A correlation in the lattice gas on the medial bow-tie lattice with two types of bond

The infinite medial bow-tie lattice has sites A to E in each cell (x,y). With a bare letter meaning cell 0, the bonds of type 1 are the translates of A–B, A–C, A–D(0,−1), A–E(0,−1), B–C(−1,0), B–D, C–E and D–E(−1,0); those of type 2 are the translates of B–C and D–E. Each site holds n = 0 or 1 particles. The Boltzmann weight has a factor 2^(nᵢnⱼ) for each bond of type 1, (1/3)^(nᵢnⱼ) for each bond of type 2 and (3/2)^nᵢ for each site. Bound ⟨nᵢnⱼ⟩ on sites B and E(0,−1), averaged over the lattice's symmetries, in any periodic Gibbs state.

Bounds are rounded outwards (lower ones down, upper ones up), and the gaps between them come from the printed numbers.

Averaging over lattice symmetries keeps a state Gibbs. In a Gibbs state any finite set of free sites has Boltzmann probabilities given its boundary (the Dobrushin–Lanford–Ruelle equations), but the boundary's distribution is unknown. So any quantity's average lies between its least and greatest conditional mean, and terms that average to zero by symmetry may be added to it first. The tables give these conditional means, with one boundary state for each distinct row of means, and in each ⟨X⟩ is the wanted average.

Let site 0 = A be free, with the boundary 1 = B, 2 = C, 3 = D(0,−1), 4 = E(0,−1). Take X = (n₁n₄ + n₂n₃)/2.
boundary | odds 0:1 | X
0000 | 2:3 | 0
0110 | 1:6 | 1/2
1111 | 1:24 | 1
X is least at 0000, so ⟨X⟩ ≥ 0. X is greatest at 1111, so ⟨X⟩ ≤ 1.

Let sites 0 = A and 1 = B be free, with the boundary 2 = C, 3 = D(0,−1), 4 = E(0,−1), 5 = C(−1,0), 6 = D. Take X = n₁n₄, Y = n₁, V = n₄ and W = n₂. By symmetry ⟨Y⟩ = ⟨V⟩ and ⟨Y⟩ = ⟨W⟩.
boundary | odds 00:01:10:11 | X | Y | V | W | X + (1/2)(Y − V) − (1/9)(Y − W) | X + (4/5)(Y − V) − (1/5)(Y − W)
00000 | 2:3:3:9 | 0 | 12/17 | 0 | 0 | 14/51 | 0.424
00001 | 2:6:3:18 | 0 | 24/29 | 0 | 0 | 0.322 | 0.497
00011 | 2:12:3:36 | 0 | 48/53 | 0 | 0 | 0.352 | 0.543
00100 | 2:3:6:18 | 21/29 | 21/29 | 1 | 0 | 0.506 | 0.359
00101 | 1:3:3:18 | 21/25 | 21/25 | 1 | 0 | 0.667 | 0.544
00111 | 1:6:3:36 | 21/23 | 21/23 | 1 | 0 | 0.768 | 0.661
01000 | 2:3:6:18 | 0 | 21/29 | 0 | 0 | 0.282 | 0.434
01001 | 1:3:3:18 | 0 | 21/25 | 0 | 0 | 0.327 | 0.504
01011 | 1:6:3:36 | 0 | 21/23 | 0 | 0 | 0.355 | 0.548
01100 | 2:3:12:36 | 39/53 | 39/53 | 1 | 0 | 0.522 | 0.377
01101 | 1:3:6:36 | 39/46 | 39/46 | 1 | 0 | 0.678 | 0.557
01111 | 1:6:6:72 | 78/85 | 78/85 | 1 | 0 | 0.775 | 0.668
10000 | 2:1:6:6 | 0 | 7/15 | 0 | 1 | 0.293 | 0.480
10001 | 1:1:3:6 | 0 | 7/11 | 0 | 1 | 0.359 | 0.582
10011 | 1:2:3:12 | 0 | 7/9 | 0 | 1 | 0.414 | 0.667
10100 | 2:1:12:12 | 13/27 | 13/27 | 1 | 1 | 0.280 | 0.170
10101 | 1:1:6:12 | 13/20 | 13/20 | 1 | 1 | 0.514 | 0.440
10111 | 1:2:6:24 | 26/33 | 26/33 | 1 | 1 | 0.705 | 0.661
11000 | 2:1:12:12 | 0 | 13/27 | 0 | 1 | 0.298 | 0.489
11001 | 1:1:6:12 | 0 | 13/20 | 0 | 1 | 0.364 | 0.590
11011 | 1:2:6:24 | 0 | 26/33 | 0 | 1 | 0.418 | 37/55
11100 | 2:1:24:24 | 25/51 | 25/51 | 1 | 1 | 0.292 | 0.184
11101 | 1:1:12:24 | 25/38 | 25/38 | 1 | 1 | 0.525 | 0.453
11111 | 1:2:12:48 | 50/63 | 50/63 | 1 | 1 | 0.713 | 0.670
X + (1/2)(Y − V) − (1/9)(Y − W) is least at 00000, so ⟨X⟩ ≥ 14/51. X + (4/5)(Y − V) − (1/5)(Y − W) is greatest at 11011, so ⟨X⟩ ≤ 37/55.

Let sites 0 = E(0,−1), 1 = A and 2 = B be free, with the boundary 3 = C(0,−1), 4 = D(1,−1), 5 = D(0,−1), 6 = C, 7 = C(−1,0), 8 = D. Take X = n₀n₂, Y = (n₀ + n₂)/2, V = (n₅ + n₆)/2 and W = (n₃ + n₄ + n₅ + n₆ + n₇ + n₈)/6. By symmetry ⟨Y⟩ = ⟨V⟩ and ⟨Y⟩ = ⟨W⟩.
boundary | odds 000:001:010:011:100:101:110:111 | X | Y | V | W | X − (9/19)(Y − V) + (15/16)(Y − W) | X − (10/19)(Y − V) + (7/11)(Y − W)
000000 | 4:6:6:18:6:9:18:54 | 63/121 | 87/121 | 0 | 0 | 0.854 | 0.600
000001 | 2:6:3:18:3:9:9:54 | 63/104 | 81/104 | 0 | 1/6 | 0.811 | 0.585
000011 | 2:12:3:36:3:18:9:108 | 126/191 | 156/191 | 0 | 1/3 | 0.726 | 0.537
000100 | 4:2:12:12:6:3:36:36 | 13/37 | 67/111 | 1/2 | 1/6 | 0.712 | 0.575
000101 | 2:2:6:12:3:3:18:36 | 39/82 | 113/164 | 1/2 | 1/3 | 0.720 | 0.602
000111 | 2:4:6:24:3:6:18:72 | 26/45 | 41/54 | 1/2 | 1/2 | 0.698 | 0.60631
001001 | 2:6:6:36:1:3:6:36 | 13/32 | 127/192 | 1/2 | 1/3 | 0.637 | 0.530
001011 | 2:12:6:72:1:6:6:72 | 26/59 | 247/354 | 1/2 | 1/2 | 0.53239 | 0.462
001100 | 4:2:24:24:2:1:24:24 | 5/21 | 17/35 | 1 | 1/3 | 0.625 | 0.606
001101 | 2:2:12:24:1:1:12:24 | 25/78 | 89/156 | 1 | 1/2 | 0.590 | 0.591
001111 | 2:4:12:48:1:2:12:48 | 50/129 | 55/86 | 1 | 2/3 | 0.533 | 0.560
010001 | 2:6:3:18:6:18:18:108 | 126/179 | 150/179 | 0 | 1/3 | 0.780 | 0.584
010011 | 2:12:3:36:6:36:18:216 | 36/47 | 288/329 | 0 | 1/2 | 0.703 | 0.544
010101 | 1:1:3:6:3:3:18:36 | 39/71 | 53/71 | 1/2 | 1/2 | 0.664 | 0.576
010111 | 1:2:3:12:3:6:18:72 | 2/3 | 191/234 | 1/2 | 2/3 | 0.657 | 0.595
011011 | 1:6:3:36:1:6:6:72 | 78/131 | 205/262 | 1/2 | 2/3 | 0.570 | 0.520
011101 | 1:1:6:12:1:1:12:24 | 25/58 | 19/29 | 1 | 2/3 | 0.584 | 0.605
011111 | 1:2:6:24:1:2:12:48 | 25/48 | 139/192 | 1 | 5/6 | 0.549 | 0.597
110011 | 2:12:3:36:12:72:36:432 | 504/605 | 552/605 | 0 | 2/3 | 0.631 | 0.509
110111 | 1:2:3:12:6:12:36:144 | 13/18 | 23/27 | 1/2 | 5/6 | 0.573 | 0.549
111111 | 1:2:6:24:2:4:24:96 | 100/159 | 42/53 | 1 | 1 | 0.533 | 0.606
X − (9/19)(Y − V) + (15/16)(Y − W) is least at 001011, so ⟨X⟩ ≥ 0.5323. X − (10/19)(Y − V) + (7/11)(Y − W) is greatest at 000111, so ⟨X⟩ ≤ 0.6064.

Using every such identity gives a linear program for the boundary states' probabilities. Each row below adds one set of free sites, which replaces any that it contains. Gaps are relative to |⟨nᵢnⱼ⟩|, which is 0.579 at the last row's midpoint.
region added | unknowns | ⟨nᵢnⱼ⟩ ≥ | ⟨nᵢnⱼ⟩ ≤ | gap | time
each single site | 23 | 0.492 | 0.769 | 48% | 0.02 s
B, C | 27 | 0.503 | 0.761 | 45% | 0.01 s
A, B | 52 | 0.546 | 0.620 | 13% | 0.02 s
C(−1,0), B | 88 | 0.558 | 0.608 | 8.6% | 0.04 s
E(0,−1), A, B | 92 | 0.563 | 0.593 | 5.2% | 0.03 s
A, B, C | 108 | 0.564 | 0.591 | 4.7% | 0.04 s
B, C, D, E | 132 | 0.566 | 0.589 | 4.0% | 0.06 s
B(0,−1), C(0,−1), D(0,−1), E(0,−1), A | 144 | 0.567 | 0.587 | 3.5% | 0.06 s
B(0,−1), C(0,−1), D(0,−1), E(0,−1), A, B | 292 | 0.5763 | 0.5819 | 0.97% | 0.3 s
B, C, D, E, B(1,0), C(1,0), D(1,0) | 512 | 0.5764 | 0.5819 | 0.95% | 2 s

In row 9, the range is [0.2982, 0.7446] from one region and its own symmetries alone, [0.5691, 0.5859] with identities between single sites and [0.5751, 0.5821] with those between pairs. The largest shifts, in total variation, that each neighbour alone can cause in a site's distribution sum to as much as 3×1/6 + 4/15 ≈ 0.767, so Dobrushin's criterion proves the Gibbs state unique. With the weight 2^(nᵢnⱼ) changed to w^(nᵢnⱼ), row 9 gives [0.2987, 0.3004] at w = 5/4, [0.3865, 0.3907] at w = 3/2, [0.8345, 0.8362] at w = 3 and [0.9647, 0.9649] at w = 5.